Diamagnetism and the Landau bound combined

(a) A particle in the plane has H = Π² + V, where Π = p − A and ħ = 2m = 1. The field curl A is B = 3r, and V = r² − r/2. Enclose its lowest energy E₀ over all angular momenta.
(b) As in (a), with V = r² − r.
(c) As in (a), with V = r² − 3r.

Bounds are rounded outwards (lower ones down, upper ones up). Gaps and percentages come from the rounded numbers as printed.

(a) As [Π₁, Π₂] = iB, Π² − B is a square. By the diamagnetic inequality also Π² ≥ div W − W² for any radial field W, with div W = W′ + W/r. Mixing them in shares θ and 1 − θ gives H ≥ U = V + θB + (1 − θ)(div W − W²).

θ = 1 has U = r² + 5r/2, and so E₀ ≥ 0.

θ = 0 with W = 4r/5 has
  U = r² − r/2 + (8/5 − 16r²/25) = 9r²/25 − r/2 + 8/5
  U − 7/5 = 9r²/25 − r/2 + 1/5 = (9/25)(r − 25/36)² + 19/720 ≥ 0
so E₀ ≥ 7/5 = 1.4.

θ = 1/2 with W = 4r/3 + 1/3 has
  U = r² − r/2 + (1/2)·3r + (1/2)(−16r²/9 − 8r/9 + 23/9 + 1/(3r)) = r²/9 + 5r/9 + 23/18 + 1/(6r)
  r(U − 23/12) = r³/9 + 5r²/9 − 23r/36 + 1/6 = (r − 1/2)²(r/9 + 2/3) ≥ 0
so E₀ ≥ 23/12 > 1.916.

Upper bound. Take A azimuthal, of size r². Radial states see the potential r⁴ + r² − r/2. The state ψ = e^(−a²r²/2) has ⟨rⁿ⁺²⟩/⟨rⁿ⟩ = (n + 2)/(2a²) and ⟨r⟩ = √π/(2a), and kinetic energy a². So ⟨H⟩ = a² + 2/a⁴ + 1/a² − √π/(4a), which has a minimum near a = 1.32, and a = 4/3 gives E₀ ≤ 16/9 + 81/128 + 9/16 − 3√π/16 < 2.641.

So 1.916 ≤ E₀ ≤ 2.641, a gap of 31% of ⟨Π²⟩ (2.37). Numerically (uncertified) E₀ ≈ 2.6118. On the same scale the lower bounds 0.000, 1.400 and 1.916 miss it by 110%, 51% and 29%, and the upper by 1.2%.

(b) θ = 1 has U = r² + 2r, and so E₀ ≥ 0.

θ = 0 with W = 2r/3 has
  U = r² − r + (4/3 − 4r²/9) = 5r²/9 − r + 4/3
  U − 7/8 = 5r²/9 − r + 11/24 = (5/9)(r − 9/10)² + 1/120 ≥ 0
so E₀ ≥ 7/8 > 0.87.

θ = 1/2 with W = 4r/3 + 1/6 has
  U = r² − r + (1/2)·3r + (1/2)(−16r²/9 − 4r/9 + 95/36 + 1/(6r)) = r²/9 + 5r/18 + 95/72 + 1/(12r)
  r(U − 13/8) = r³/9 + 5r²/18 − 11r/36 + 1/12 = (r − 1/2)²(r/9 + 1/3) + r²/18 ≥ 0
so E₀ ≥ 13/8 > 1.62.

Upper bound. Take A azimuthal, of size r². Radial states see the potential r⁴ + r² − r. The state ψ = e^(−a²r²/2) has ⟨rⁿ⁺²⟩/⟨rⁿ⟩ = (n + 2)/(2a²) and ⟨r⟩ = √π/(2a), and kinetic energy a². So ⟨H⟩ = a² + 2/a⁴ + 1/a² − √π/(2a), which has a minimum near a = 1.29, and a = 4/3 gives E₀ ≤ 16/9 + 81/128 + 9/16 − 3√π/8 < 2.31.

So 1.62 ≤ E₀ ≤ 2.31, a gap of 29% of ⟨Π²⟩ (2.35). Numerically (uncertified) E₀ ≈ 2.264. On the same scale the lower bounds 0.00, 0.87 and 1.62 miss it by 96%, 59% and 27%, and the upper by 2.0%.

(c) θ = 1 has U = r², and so E₀ ≥ 0.

θ = 0 with W = r/2 has
  U = r² − 3r + (1 − r²/4) = 3r²/4 − 3r + 1
  U + 2 = 3r²/4 − 3r + 3 = (3/4)(r − 2)² ≥ 0
so E₀ ≥ −2.

θ = 9/10 with W = 5r/2 has
  U = r² − 3r + (9/10)·3r + (1/10)(5 − 25r²/4) = 3r²/8 − 3r/10 + 1/2
  U − 11/25 = 3r²/8 − 3r/10 + 3/50 = (3/8)(r − 2/5)² ≥ 0
so E₀ ≥ 11/25 = 0.44.

Upper bound. Take A azimuthal, of size r². Radial states see the potential r⁴ + r² − 3r. The state ψ = e^(−a²r²/2) has ⟨rⁿ⁺²⟩/⟨rⁿ⟩ = (n + 2)/(2a²) and ⟨r⟩ = √π/(2a), and kinetic energy a². So ⟨H⟩ = a² + 2/a⁴ + 1/a² − 3√π/(2a), which has a minimum near a = 1.21, and a = 5/4 gives E₀ ≤ 25/16 + 512/625 + 16/25 − 6√π/5 < 0.90.

So 0.44 ≤ E₀ ≤ 0.90, a gap of 19% of ⟨Π²⟩ (2.38). Numerically (uncertified) E₀ ≈ 0.792. On the same scale the lower bounds 0.00, −2.00 and 0.44 miss it by 33%, 117% and 15%, and the upper by 4.5%.